Flux 0 or π in the attractive Hubbard model on the two-leg ladder

Spin-½ electrons move on an infinite one-dimensional lattice with sites A and B in each cell. Each cell's bonds, with the far end's cell offset in brackets, are of two types:
  α (legs): A–A(1), B–B(1), with t = 1
  β (rungs): A–B, with t = 2
Each site has three bonds.

  H = −Σ_bonds t T_ij + Σ_sites U d_i,

with T_ij = Σ_σ (c†_iσ c_jσ + h.c.), n_i = n_i↑ + n_i↓ and d_i = n_i↑ n_i↓. Here U = −8. In a second model t has the opposite sign on A–A(1), in every cell. Which has the lower ground-state energy per site e, at n = 1/4, 1/2, 3/4, 1 and 5/4 electrons per site?

Bounds are rounded outwards (lower ones down, upper ones up). Gaps come from the printed numbers.

Only the product of signs around a ring matters. The mean diagonal element of the k-th power of the matrix −t_ij sums closed walks of k steps. For k = 2 to 6 it is 6, 0, 70, 0 and 924 in the first model, and 6, 0, 38, 0 and 252 in the second, so rings of four sites tell them apart.

Lower bounds come from Anderson's argument. In a symmetry-averaged state equivalent terms have equal means, so one cell of H − μ Σ n_i has the same mean as any cluster operator h with the same total coefficient for each type of term. That mean is at least the lowest level of h over all particle numbers. All sites are equivalent. In the second model the symmetries may change signs of c, so within a type a hopping on a reversed bond counts with a minus sign. The coefficients are optimized on the sites A0 B0 A1 B1, and then on A0 B0 A1 B1 A2 B2 A3 B3, there with T_ij and S_i·S_j allowed on further pairs (S_i the spin at i), in 6 s a point. Sites are named by position, so B1 is site B of cell 1. Upper bounds are from matrix-product states of bond dimension up to 56. The gap between the two is given relative to the energy that the upper bound gains over uncorrelated sites, filled at random so as to minimize just the on-site terms.

For the first model at n = 3/4, with sites numbered from 1 as listed, the coefficients on four sites, at μ = −4.296, round to
  h = −2(T_13 + T_24)/2 − 2(T_12 + T_34)/2 − 16(d_1 + d_2 + d_3 + d_4)/4 + 8.592(n_1 + n_2 + n_3 + n_4)/4.
With 0, 1, 2, … electrons the lowest levels are about 0.00, 0.15, −1.510, −0.31, −1.511, −0.01, −0.92, 1.04, 1.18. The proved minimum gives e ≥ [−1.5108 − 4.296 × 1.5]/2 = −3.9774.

For the second, the coefficients on four sites, at μ = −5.256, round to
  h = T_13 − T_24 − 2(T_12 + T_34)/2 − 8(d_1 + d_3)/2 − 8(d_2 + d_4)/2 + 5.256(n_1 + n_3)/2 + 5.256(n_2 + n_4)/2.
The levels are about 0.00, 1.21, −0.208, 0.89, −0.209, 2.14, 2.30, 4.98, 5.02. The proved minimum gives e ≥ [−0.2086 − 5.256 × 1.5]/2 = −4.0463.

The table's other lower bounds, including all those on 8 sites, come from separate certificates that are not shown. Unless stated otherwise, what follows uses the better lower bound in each row.
n | model | lower bound, 4 sites | lower bound, 8 sites | upper bound | uncorrelated sites | gap
1/4 | first | −1.4518 | −1.3661 | −1.3462 | −1.0000 | 5.7%
1/4 | second | −1.3661 | −1.3003 | −1.2907 | −1.0000 | 3.3%
1/2 | first | −2.9034 | −2.6570 | −2.6234 | −2.0000 | 5.4%
1/2 | second | −2.7321 | −2.5828 | −2.5647 | −2.0000 | 3.2%
3/4 | first | −3.9774 | −3.8061 | −3.7864 | −3.0000 | 2.5%
3/4 | second | −4.0463 | −3.8399 | −3.8175 | −3.0000 | 2.7%
1 | first | −5.0514 | −4.8951 | −4.8885 | −4.0000 | 0.74%
1 | second | −5.3603 | −5.0599 | −5.0526 | −4.0000 | 0.69%
5/4 | first | −5.9774 | −5.8061 | −5.7864 | −5.0000 | 2.5%
5/4 | second | −6.0463 | −5.8399 | −5.8175 | −5.0000 | 2.7%

The second energy minus the first lies, at
  n = 1/4: between −1.3003 + 1.3462 = 0.0459 and −1.2907 + 1.3661 = 0.0754, so the first model is lower.
  n = 1/2: between −2.5828 + 2.6234 = 0.0406 and −2.5647 + 2.6570 = 0.0923, so the first model is lower.
  n = 3/4: between −3.8399 + 3.7864 = −0.0535 and −3.8175 + 3.8061 = −0.0114, so the second model is lower.
  n = 1: between −5.0599 + 4.8885 = −0.1714 and −5.0526 + 4.8951 = −0.1575, so the second model is lower.
  n = 5/4: between −5.8399 + 5.7864 = −0.0535 and −5.8175 + 5.8061 = −0.0114, so the second model is lower.
The 4-site bounds already decide n = 1. By continuity the two energies cross between n = 1/2 and 3/4.